Josephson array at offset charge 2/5 on the square lattice: moment bootstrap

On the infinite square lattice, each site has a phase θ and an integer charge n = −i∂/∂θ. A site has 4 neighbours. With ν = n − 2/5 and θ_ij = θ_i − θ_j,
H = ½ Σ ν_i² − 0.05 Σ_⟨ij⟩ cos θ_ij.
Bound the ground-state energy per site, e.

Bounds and proved ranges are rounded outwards (lower ends down, upper ends up). Gaps come from the rounded bounds.

A first lower bound is an uncertainty relation. Let C + iS = 0.05 Σ_j exp i(θ − θ_j) around a site, so that C² + S² ≤ 0.04. For A = ν − i(0.9)S, A†A ≥ 0 reads ν² ≥ 0.9C − 0.81S². A site's energy is at least ½ν² − ½C ≥ 0.405C² − 0.05C − 0.0162, so e ≥ −0.018. Using instead ν² ≥ 0.16 and C ≤ 0.2 gives −0.02.

Trial states give the upper bounds 0.07967 from a mean-field product with ⟨n⟩ = 0.05 and |⟨exp iθ⟩| = 0.25; 0.07857 from a product of clusters of 4 sites. A pair gas starts from n = 0 everywhere, with energy 0.08. Exciting a bond to the normalized first-order correction to its two sites costs Δ = 1, with matrix element τ = 0.03536. Let ψ be the square root of a distribution that excites disjoint bonds with weight y² each, y = 0.035. As ψ ≥ 0 and no off-diagonal element of H is positive, other hops can be dropped, and a bond that is excited with probability w adds at most w(Δ − 2τ/y). The monomer–dimer recursion gives w ≥ 0.001214. With 2 bonds per site that adds at most −0.00247, so e ≤ 0.07753.

The bootstrap works with the moments of a large periodic lattice's ground state, which stays a ground state when averaged over the space group, complex conjugation and the global phase. Let 1 be a neighbour of site 0, with a prime for another such neighbour, and average over the choices. Products are Weyl-ordered. Then
e = ½⟨ν²⟩ − 0.1⟨cos(θ₀ − θ₁)⟩.
Minimizing this under constraints that the ground state obeys gives a lower bound. For any operators O, the matrix ⟨O†O′⟩ is positive (positivity), and ⟨[H, O]⟩ = 0 (stationarity). As no O can lower the energy, the matrix G(O, O′) = ½⟨O†[H, O′] + O′†[H, O]⟩ is positive too (stability). For example,
⟨[H, ν₀ exp i(θ₀ − θ₁)]⟩ = −0.025 − 0.075⟨cos(θ₁ − θ₁′)⟩ − ⟨ν₀ν₁ cos(θ₀ − θ₁)⟩ + ⟨ν₀² cos(θ₀ − θ₁)⟩ + 0.025⟨cos(2θ₀ − 2θ₁)⟩ + 0.075⟨cos(2θ₀ − θ₁ − θ₁′)⟩ = 0
G(exp(iθ), exp(iθ)) = 1/2 + ⟨ν⟩
G(exp(−iθ), exp(−iθ)) = 1/2 − ⟨ν⟩
G(exp i(θ₀ − θ₁), exp i(θ₀ − θ₁)) = 1

The first rung is positivity for the operators 1, ν₀, and ν_j and exp ±iθ_0j for the 4 neighbours j of site 0. Later rungs add stationarity and stability, which grow with the moments in use, and these groups of operators (not counting any that the first rung has):
phases (25 operators): exp iθ within three steps
far (32 operators): ν and exp iθ_ij on bonds with an end within one step
two-step (28 operators): exp iθ_ik for two-step paths ijk that contain site 0
doubles (44 operators): exp 2iθ_ij on bonds at site 0, and exp ±i(θ_ji + θ_jk) for paths ijk that contain site 0
kicks (52 operators): exp iθ_i times 1, ν_i, ν_j or exp iθ_ij, and adjoints, on the same bonds
currents (16 operators): ν_i exp ±iθ_ij there
integers: ⟨O†N(N − 1)O′⟩ is positive for phase factors O, as N = n₀ or n₀ + n_j is a whole number
Each dual certificate is checked in interval arithmetic. Its residual is controlled by a priori bounds from ⟨ν²⟩ ≤ 0.37, which holds because e is at most the energy of n = 0.

Each row keeps the earlier constraints. Where there was a choice, the first column shows the gap that each candidate would leave, and the best was taken. Gaps to 0.07753 are relative to the best trial state's gain over the state n = 0, which is 0.08 − 0.07753 = 0.00247.
gap if added | added | moments | largest matrix | e ≥ | gap | seconds (other candidates excluded)
– | first rung | 14 | 14 | −0.01184 | 3618% | 0.02
phases 3618%, far 3574%, two-step 3400%, doubles 3405%, kicks 3273%, currents 3275%, integers 865%, stationarity 3618%, stability 3618% | integers | 61 | 14 | 0.05617 | 865% | 0.04
phases 830%, far 809%, two-step 588%, doubles 752%, kicks 249%, currents 213%, stationarity 794%, stability 865% | currents | 67 | 30 | 0.07226 | 213% | 0.04
phases 194%, far 200%, two-step 167%, doubles 192%, kicks 194%, stationarity 137%, stability 213% | stationarity | 67 | 30 | 0.07415 | 137% | 0.06
phases 128%, far 130%, two-step 119%, doubles 119%, kicks 119%, stability 137% | two-step | 215 | 58 | 0.07458 | 119% | 0.2
phases 119%, far 111%, doubles 94%, kicks 109%, stability 119% | doubles | 352 | 102 | 0.07520 | 94% | 0.4
phases 94%, far 88%, kicks 94%, stability 94% | far | 479 | 134 | 0.07535 | 88% | 1
phases 88%, kicks 88%, stability 88% | phases | 486 | 134 | 0.07535 | 88% | 1
kicks 88%, stability 88% | kicks | 501 | 134 | 0.07535 | 88% | 2
– | stability | 572 | 134 | 0.07535 | 88% | 1
The last rung has 39 stationarity equations. Its gap is 3245% without integers, 147% without stationarity, 126% without currents, 101% without doubles, 100% without two-step, 94% without far and still 88% without any one of phases, kicks or stability.

Some optimal moments of the first and last rungs follow. They are uncertified, and quantities at an optimum use their unrounded values. Extremizing a moment on the last rung, with the energy held below the best trial state's, proves a range for it. A dash marks a first-rung moment that isn't in e.
moment | first rung | last rung | proved range
⟨ν⟩ | – | −0.24 | −0.41 to −0.13
⟨ν²⟩ | 0.021 | 0.197 | 0.164 to 0.220
⟨cos(θ₀ − θ₁)⟩ | 0.23 | 0.23 | 0.04 to 0.33
⟨ν₀ν₁⟩ | – | 0.05 | −0.04 to 0.16
⟨cos(2θ₀ − 2θ₁)⟩ | – | 0.002 | −0.032 to 0.038
The bounds leave open whether the mean charge ⟨n⟩ = ⟨ν⟩ + 2/5 is exactly 0. In all, 0.07535 ≤ e ≤ 0.07753.

With integers, currents, stationarity, two-step and doubles added, at other Josephson couplings:
factor | e ≥ | trial state's e | ⟨ν⟩
1/4 | 0.0798428 | 0.0798439 | −0.40001 to −0.39997
1/2 | 0.079359 | 0.079377 | −0.4001 to −0.3988
2 | 0.040 | 0.056 | −0.34 to 0.15
4 | −0.055 | −0.024 | −0.31 to 0.26